Rydberg blockade on a 5×2 array, at detuning Δ = 6

10 atoms sit on a square grid of spacing 1:
  1  2
  3  4
  5  6
  7  8
  9 10
A radius of 2.1 blockades 27 pairs. No such pair may be doubly excited. In units of half the Rabi frequency, H = −Σ σˣᵢ − Δk on the allowed configurations, where k counts excited atoms and Δ = 6. Bound the lowest energy E₀.

Bounds, including those on Hψ/ψ, ⟨k⟩ and the cliques' levels, are rounded outwards (lower ones down, upper ones up). Widths come from the printed bounds.

Keeping the blockade only inside the cliques {1,2,3,4}, {5,9}, {6,7,8,10} enlarges the space, which can only lower the energy. Each clique is then a superatom whose drive grows as √size, with lowest level −(6 + √(36 + 4×4))/2 > −6.606 and −(6 + √(36 + 4×2))/2 > −6.317, so E₀ ≥ −2×6.606 − 6.317 = −19.529.

Off-diagonal elements are ≤ 0, so E₀ ≥ min Hψ/ψ for any ψ > 0 (Barta). The N(k) configurations with k excitations leave at most F(k) atoms free to be excited. Take ψ = 1.95ᵏ. Then Hψ/ψ (last column) is lowest for an excited set that leaves the most free:
k | N | such a set | its free atoms | F | −k/1.95 − 6k − 1.95F ≥
0 | 1 | {} | {1…10} | 10 | −19.5
1 | 10 | {1} | {6…10} | 5 | −16.27
2 | 18 | {1,6} | {9} | 1 | −14.98
3 | 2 | {1,6,9} | {} | 0 | −19.54
So this ψ gives E₀ ≥ −19.54. From above, ψ = 18ᵏ weights the rows by N×324ᵏ, mostly k = 2 (2.70%) and k = 3 (97.29%). The unrounded weights give ⟨k⟩ ≥ 2.972, so E₀ ≤ −(6 + 2/18)⟨k⟩ ≤ −18.16.

Now let ψ be any function of k. Barta gives E₀ ≥ −18.53 if every ratio r(k) = ψ(k+1)/ψ(k) has F(k)r(k) ≤ 18.53 − 6k − k/r(k−1). Rounding each down:
  r(0) = 18.53/10 → 1.853
  r(1) = (18.53 − 6 − 1/1.853)/5 → 2.398
  r(2) = (18.53 − 12 − 2/2.398)/1 → 5.695
and finally 18.53 − 18 − 3/5.695 ≈ 0.0032 ≥ 0. This is a tridiagonal eigenproblem with squared off-diagonals (k+1)F(k) = 10, 10, 3. Rayleigh's upper bound replaces F(k) by its mean (k+1)N(k+1)/N(k), giving 10, 2²×18/10 ≈ 7.20, 3²×2/18 ≈ 1.00.

Or each excited atom brings its own factor:
atoms | neighbours | factor | true occupation ≈
1, 2, 9, 10 | 1: {2,3,4,5} | 2.98 | 0.49
3, 4, 7, 8 | 3: {1,2,4,5,6,7} | 0.29 | <0.0001
5, 6 | 5: {1,3,4,6,7,8,9} | 2.98 | 0.49
Of the 31 configurations, none is worse than the first of these three:
  none excited, all free: −6×2.98 − 4×0.29 ≥ −19.040
  {1,6,9} excited, none free: −18 − 3/2.98 ≥ −19.007
  {4,7} excited, none free: −12 − 2/0.29 ≥ −18.897
So E₀ ≥ −19.040, against −19.54 with one factor.

Barta's and Rayleigh's bounds, each optimized separately, with parameters counted after symmetry and widths relative to the 0.488056 that driving provably gains below −18:
  ψ(k), from the two tridiagonal eigenvalues (3 parameters): [−18.5270, −18.1798], 71%
  a factor per excited atom (3 parameters): [−19.0076, −18.4113], 122%
  × a function of k (5 parameters): [−18.5016, −18.4131], 18%
  × a factor per free atom (8 parameters): [−18.488063, −18.488039], 0.0049%
  × pair factors at distance 2 in the blockade graph (9 parameters): [−18.488059, −18.488056], <0.001%
  eigenvector (all 31 configurations): [−18.488057, −18.488056]

Eigenvectors also give E₀ ≥ −17.7584 at Δ = 5.75 and −19.2194 at 6.25. By concavity in Δ, the ground state's ⟨k⟩ lies between 4(18.488056 − 17.7584) = 2.918624 and 4(19.2194 − 18.488056) = 2.925376. So a measurement finds one of the 2 maximum independent sets with probability ≥ ⟨k⟩ − 2 ≥ 0.918624 (numerically 0.92).